Density-matrix conditions for isobenzofuran in the Pariser–Parr–Pople model

The molecule is C₈H₆O, with the SMILES c1ccc2cocc2c1. Its nine heavy atoms, numbered in that order, have one π orbital each, and the 10 bonds are 1–2–…–9, 1–9 and 4–8. The Hamiltonian is H = −t Σ hᵢⱼ + Σ εᵢnᵢ + U Σ nᵢ↑nᵢ↓ + Σ Vᵢⱼ(nᵢ − zᵢ)(nⱼ − zⱼ), where hᵢⱼ = Σσ (c†ᵢσ cⱼσ + h.c.) hops along a bond. Here t = 2.4 eV and U = 11.26 eV. The site energy εᵢ is −12 eV on oxygen 6, and 0 elsewhere. The core charge zᵢ is 2 on atom 6, and 1 elsewhere. The geometry is idealized as flat, with bonds of 1.4 Å and regular rings. The last sum has each pair of atoms once. At r Å apart, Vᵢⱼ is Ohno's form U/√(1 + (Ur/14.4)²) rounded to 0.01 eV, which at the shortest distances gives 7.59 eV at 1.40 Å, 5.54 eV at 2.265 Å and 5.25 eV at 2.425 Å.

We bound E₀, the lowest energy of this finite lattice model with 10 π electrons and any spin, by minimizing ⟨H⟩ under conditions that every two-electron density matrix obeys. The dual solutions are verified in interval arithmetic.

Bounds are rounded outwards (lower ones down, upper ones up). Gaps, gains and their percentages come from the printed numbers.

The Hückel levels are −12.932, −5.140, −2.964, −2.864, −0.708, 1.196, 3.040, 3.108 and 5.264 eV, so 10 free electrons close a shell below a gap of 1.904 eV. The best determinant found gives E₀ ≤ −31.5222 eV and a Lanczos vector of spin 0 over 15,876 determinants gives E₀ ≤ −32.7187 eV, a correlation energy of 1.1965 eV.

Averaged over spin rotations and the symmetry (1↔2, 3↔9, 4↔8, 5↔7), the one- and two-electron density matrices have 906 distinct entries, which fix ⟨H⟩ and are tied by ⟨Σnᵢ⟩ = 10 and ⟨c†c(Σnᵢ − 10)⟩ = 0. Condition D asks for ⟨A†A⟩ ≥ 0 for every combination A of products cc, which gives blocks of 45 singlet and 36 triplet pairs. Alone, it lets all 45 electron pairs take the ground state of two electrons with the one-body terms divided by 9, after the products of charges are expanded. That energy is at least −8.1044 eV for a singlet and −8.1041 eV for a triplet, so E₀ ≥ 233.76 + 45×(−8.1044) = −130.9380 eV. This puts 5.06 electrons in one orbital.

Q does the same for c†c†, and G for c†c less a constant, with 81 charge and 81 spin operators. T1 and T2 ask for ⟨A†A + AA†⟩ ≥ 0 with A made of ccc or of c†cc, in which three-electron terms cancel. Here their terms lie on at most two atoms or on one of the 13 connected triples. Symmetry splits the blocks further.

conditions | largest block | seconds | E₀ ≥ | gap/correlation energy
DQ | 25 | 1.3 | −50.402 | 1478%
DG | 41 | 3.5 | −33.080 | 30%
DQG | 41 | 4.7 | −32.9546 | 20%
DQG + T1 | 49 | 5.6 | −32.9188 | 17%
DQG + T2 terms within a bond | 41 | 4.5 | −32.9546 | 20%
DQG + T2 terms on any two atoms | 113 | 6.9 | −32.9180 | 17%
DQG + T1 + T2 | 152 | 13 | −32.8552 | 11%

The optima found violate the missing conditions by these lowest eigenvalues, for A with a unit vector of coefficients over distinct products of spin orbitals.

optimum | Q (singlet, triplet) | G (charge, spin) | T1 (spin ½, 3/2) | T2 (spin ½, 3/2)
D | −4.0, −4.0 | −20, −20 | −4.0, −1.5 | −16, −16
DQ | imposed | −3.0, −0.70 | −0.50, −0.50 | −3.0, −0.66
DG | −0.038, −0.0066 | imposed | −0.015, ≥ 0 | −0.031, −0.013
DQG | imposed | imposed | −0.0035, ≥ 0 | −0.0059, −0.0050
DQG + T1 | imposed | imposed | imposed | −0.0044, −0.0043

A most violated T2 operator at the DQG optimum has 10%, 73% and 17% of its weight on one, two and three atoms. Of the 0.0994 eV that T1 and T2 gain together, T1 alone brings 36% and T2 within bonds 0%. Taking one block out of DQG lowers its unrounded bound (in eV) by 13.719 for G's charge block, 0.315 for G's spin block, 0.078 for Q's singlets, 0.036 for D's singlets, 0.025 for Q's triplets and 0.003 for D's triplets. Some of the uncertified optimal moments compare with the symmetry-averaged trial state's as follows.

moment | DQ | DQG | all five | trial state
⟨n₁⟩ | 1.000 | 1.017 | 1.017 | 1.017
⟨n₃⟩ | 1.000 | 1.008 | 1.007 | 1.005
⟨n₄⟩ | 1.054 | 1.036 | 1.036 | 1.037
⟨n₅⟩ | 1.095 | 1.141 | 1.141 | 1.141
⟨n₆⟩ | 1.701 | 1.598 | 1.600 | 1.601
⟨n₁↑n₁↓⟩ | 0.000 | 0.196 | 0.202 | 0.206
⟨n₃↑n₃↓⟩ | 0.0003 | 0.186 | 0.191 | 0.194
⟨n₄↑n₄↓⟩ | 0.054 | 0.221 | 0.230 | 0.236
⟨n₅↑n₅↓⟩ | 0.095 | 0.259 | 0.262 | 0.267
⟨n₆↑n₆↓⟩ | 0.701 | 0.624 | 0.627 | 0.629
⟨h₁₂⟩ | 0.00007 | 1.074 | 1.064 | 1.060
⟨h₁₉⟩ | 0.0002 | 1.443 | 1.456 | 1.478
⟨h₃₄⟩ | 0.009 | 0.965 | 0.959 | 0.943
⟨h₄₅⟩ | 0.143 | 1.220 | 1.227 | 1.236
⟨h₄₈⟩ | 0.108 | 0.965 | 0.984 | 0.992
⟨S₁·S₂⟩ | 0.000 | −0.178 | −0.165 | −0.157
⟨S₁·S₉⟩ | 0.000 | −0.305 | −0.303 | −0.303
⟨S₃·S₄⟩ | 0.0002 | −0.153 | −0.132 | −0.120
⟨S₄·S₅⟩ | 0.00008 | −0.217 | −0.209 | −0.204
natural occupation 4 | 1.000 | 1.944 | 1.947 | 1.952
natural occupation 5 | 1.000 | 1.879 | 1.876 | 1.894
natural occupation 6 | 1.000 | 0.127 | 0.127 | 0.105
natural occupation 7 | 1.000 | 0.056 | 0.054 | 0.049

As the electron number N varies, the first three rungs give these lower bounds.

N | best determinant | trial spin | E₀ ≤ | DQ | DG | DQG | last gap/correlation energy
8 | −30.054 | 0 | −31.156 | −47.515 | −31.562 | −31.497 | 31%
9 | −33.844 | 1/2 | −34.815 | −56.478 | −35.469 | −35.322 | 52%
10 | −31.5222 | 0 | −32.7187 | −50.402 | −33.080 | −32.9546 | 20%
11 | −21.251 | 1/2 | −22.195 | −33.802 | −23.034 | −22.638 | 47%
12 | −4.988 | 0 | −6.048 | −12.368 | −6.709 | −6.263 | 20%